Sharing out the kinetic energy in H₁₃¹²⁺ as a capped hexagonal antiprism

Nuclei 1–6 (charge 1) are at height z = 0.36, 0.6 from the z axis, at azimuths 0°, 60°, …, 300°; nuclei 7–12 (charge 1) are at height z = −0.36, 0.6 from the z axis, at azimuths 30°, 90°, …, 330°; nucleus 13 (charge 1) is at (0,0,1.08). They are held fixed. An electron in ℝ³, at distances r₁, …, r₁₃ from them, has H = −½Δ − 1/r₁ − … − 1/r₁₃ in atomic units. How well do fragments of fewer than 13 nuclei bound its ground energy E from below?

Bounds are rounded outwards (lower ones down, upper ones up). Gaps, and the percentages of them closed, come from the printed bounds.

The point group C₆v makes the sites within {1–6} and {7–12} equivalent. The distances are
site | to 1–6 | to 7–12 | to 13
1 | 0.6 (×2), 1.04 (×2), 1.2 | 0.784 (×2), 1.11 (×2), 1.36 (×2) | 0.937
7 | 0.784 (×2), 1.11 (×2), 1.36 (×2) | 0.6 (×2), 1.04 (×2), 1.2 | 1.56
13 | 0.937 (×6) | 1.56 (×6) | –

If H is an average of Hamiltonians with charges on fewer sites, E is at least the average of their ground energies, since H's ground state is a trial state for each of these fragments. If each fragment's weight is shared among its images under C₆v, it's enough to match the total charges 6 on {1–6}, 6 on {7–12} and 1 on {13}. Single atoms do best with charge 13 each and the weights 6/13, 6/13 and 1/13, which gives E ≥ −84.5. For more sites, a search with linear programs picks weights, and charges in steps of 1. Beyond pairs it skips some sets of sites, favouring the most spread out. Pairs are certified in spheroidal coordinates, larger fragments by Birman–Schwinger.

With nearest-neighbour pairs:
−½Δ − 6/r₁ − 6/r₂ (sites 0.6 apart) ≥ −30.08, weight 1/3
−½Δ − 7/r₁ − 7/r₂ ≥ −38.18, weight 1/14
−½Δ − 6/r₁ − 6/r₁₃ (sites 0.937 apart) ≥ −24.97, weight 1/6
−½Δ − 7/r₇ − 7/r₈ (sites 0.6 apart) ≥ −38.18, weight 3/7
The charges add up: (1/3)(12) + (1/14)(14) + (1/6)(6) = 6 on {1–6}; (3/7)(14) = 6 on {7–12}; (1/6)(6) = 1 on {13}. So E ≥ −(1/3)(30.08) − (1/14)(38.18) − (1/6)(24.97) − (3/7)(38.18) ≥ −33.28.

With all pairs:
−½Δ − 7/r₁ − 7/r₄ (sites 1.2 apart) ≥ −30.43, weight 1/14
−½Δ − 6/r₁ − 6/r₉ (sites 1.36 apart) ≥ −22.48, weight 1/3
−½Δ − 7/r₁ − 7/r₉ ≥ −29.67, weight 3/7
−½Δ − 6/r₇ − 6/r₁₃ (sites 1.56 apart) ≥ −21.88, weight 1/6
The charges add up: (1/14)(14) + (1/3)(6) + (3/7)(7) = 6 on {1–6}; (1/3)(6) + (3/7)(7) + (1/6)(6) = 6 on {7–12}; (1/6)(6) = 1 on {13}. So E ≥ −(1/14)(30.43) − (1/3)(22.48) − (3/7)(29.67) − (1/6)(21.88) ≥ −26.03.

With triples:
−½Δ − 4/r₁ − 4/r₄ − 4/r₈ (sites 1.2, 1.11, 1.11 apart) ≥ −16.19, weight 1/4
−½Δ − 5/r₁ − 5/r₄ − 5/r₈ ≥ −22.23, weight 1/3
−½Δ − 4/r₁ − 4/r₈ − 4/r₁₀ (sites 1.11, 1.36, 1.04 apart) ≥ −16.21, weight 1/6
−½Δ − 4/r₇ − 4/r₁₀ − 4/r₁₃ (sites 1.2, 1.56, 1.56 apart) ≥ −14.49, weight 1/4
The charges add up: (1/4)(8) + (1/3)(10) + (1/6)(4) = 6 on {1–6}; (1/4)(4) + (1/3)(5) + (1/6)(8) + (1/4)(8) = 6 on {7–12}; (1/4)(4) = 1 on {13}. So E ≥ −(1/4)(16.19) − (1/3)(22.23) − (1/6)(16.21) − (1/4)(14.49) ≥ −17.79.

With quadruples:
−½Δ − 3/r₁ − 3/r₃ − 4/r₁₀ − 3/r₁₃ (sites 1.04, 1.36, 0.937, 1.11, 0.937, 1.56 apart) ≥ −15.80, weight 1/5
−½Δ − 3/r₁ − 3/r₄ − 3/r₈ − 3/r₁₁ (sites 1.2, 1.11, 1.11, 1.11, 1.11, 1.2 apart) ≥ −14.20, weight 7/15
−½Δ − 4/r₁ − 4/r₄ − 4/r₈ − 4/r₁₁ ≥ −20.37, weight 1/5
−½Δ − 3/r₁ − 3/r₈ − 3/r₁₀ − 3/r₁₃ (sites 1.11, 1.36, 0.937, 1.04, 1.56, 1.56 apart) ≥ −13.58, weight 2/15
The charges add up: (1/5)(6) + (7/15)(6) + (1/5)(8) + (2/15)(3) = 6 on {1–6}; (1/5)(4) + (7/15)(6) + (1/5)(8) + (2/15)(6) = 6 on {7–12}; (1/5)(3) + (2/15)(3) = 1 on {13}. So E ≥ −(1/5)(15.80) − (7/15)(14.20) − (1/5)(20.37) − (2/15)(13.58) ≥ −15.68.

All 13 nuclei together, with 14 Sturmian shells each, give −14.4550 ≤ E ≤ −14.4520 in 3.1 s. Gaps are measured from −14.4520.
fragments | site sets tried | lower | gap/(−E) | previous gap closed | added time
atoms | 3 | −84.5 | 485% | – | –
nearest-neighbour pairs | 3 | −33.28 | 130% | 73% | 0.5 s
all pairs | 11 | −26.03 | 80% | 39% | 0.9 s
triples | 7 | −17.79 | 23% | 71% | 19 s
quadruples | 7 | −15.68 | 8.5% | 63% | 27 s

By weight, the chosen pairs are 1.38 apart, against 1.04 over all 78 pairs. Searching again without one pair and its equivalents takes −26.03 to −26.59 for {1,9}, −26.52 for {7,13} and −26.11 for {1,4}. The pair bound lets each fragment choose its own state, with these uncertified moments:
state | ⟨−½Δ⟩ | ⟨1/r⟩ at 1–6 | ⟨1/r⟩ at 7–12 | ⟨1/r⟩ at 13
{1,4}, charges 7, 7 | 24.0 | 3.89 | – | –
{1,9}, charges 6, 6 | 17.6 | 3.34 | 3.34 | –
{1,9}, charges 7, 7 | 24.3 | 3.85 | 3.85 | –
{7,13}, charges 6, 6 | 17.8 | – | 3.31 | 3.31
all 13 | 2.5 | 1.38 | 1.29 | 0.971
On average they pay 21.0 of kinetic energy for 47.0 of attraction, where the real state pays 2.5 for 17.0.

The nuclei repel by at least 81.67, so the −33.28 from nearest-neighbour pairs, unlike the atoms' bound, puts this geometry above −0.5, the energy of hydrogen and 12 distant bare nuclei.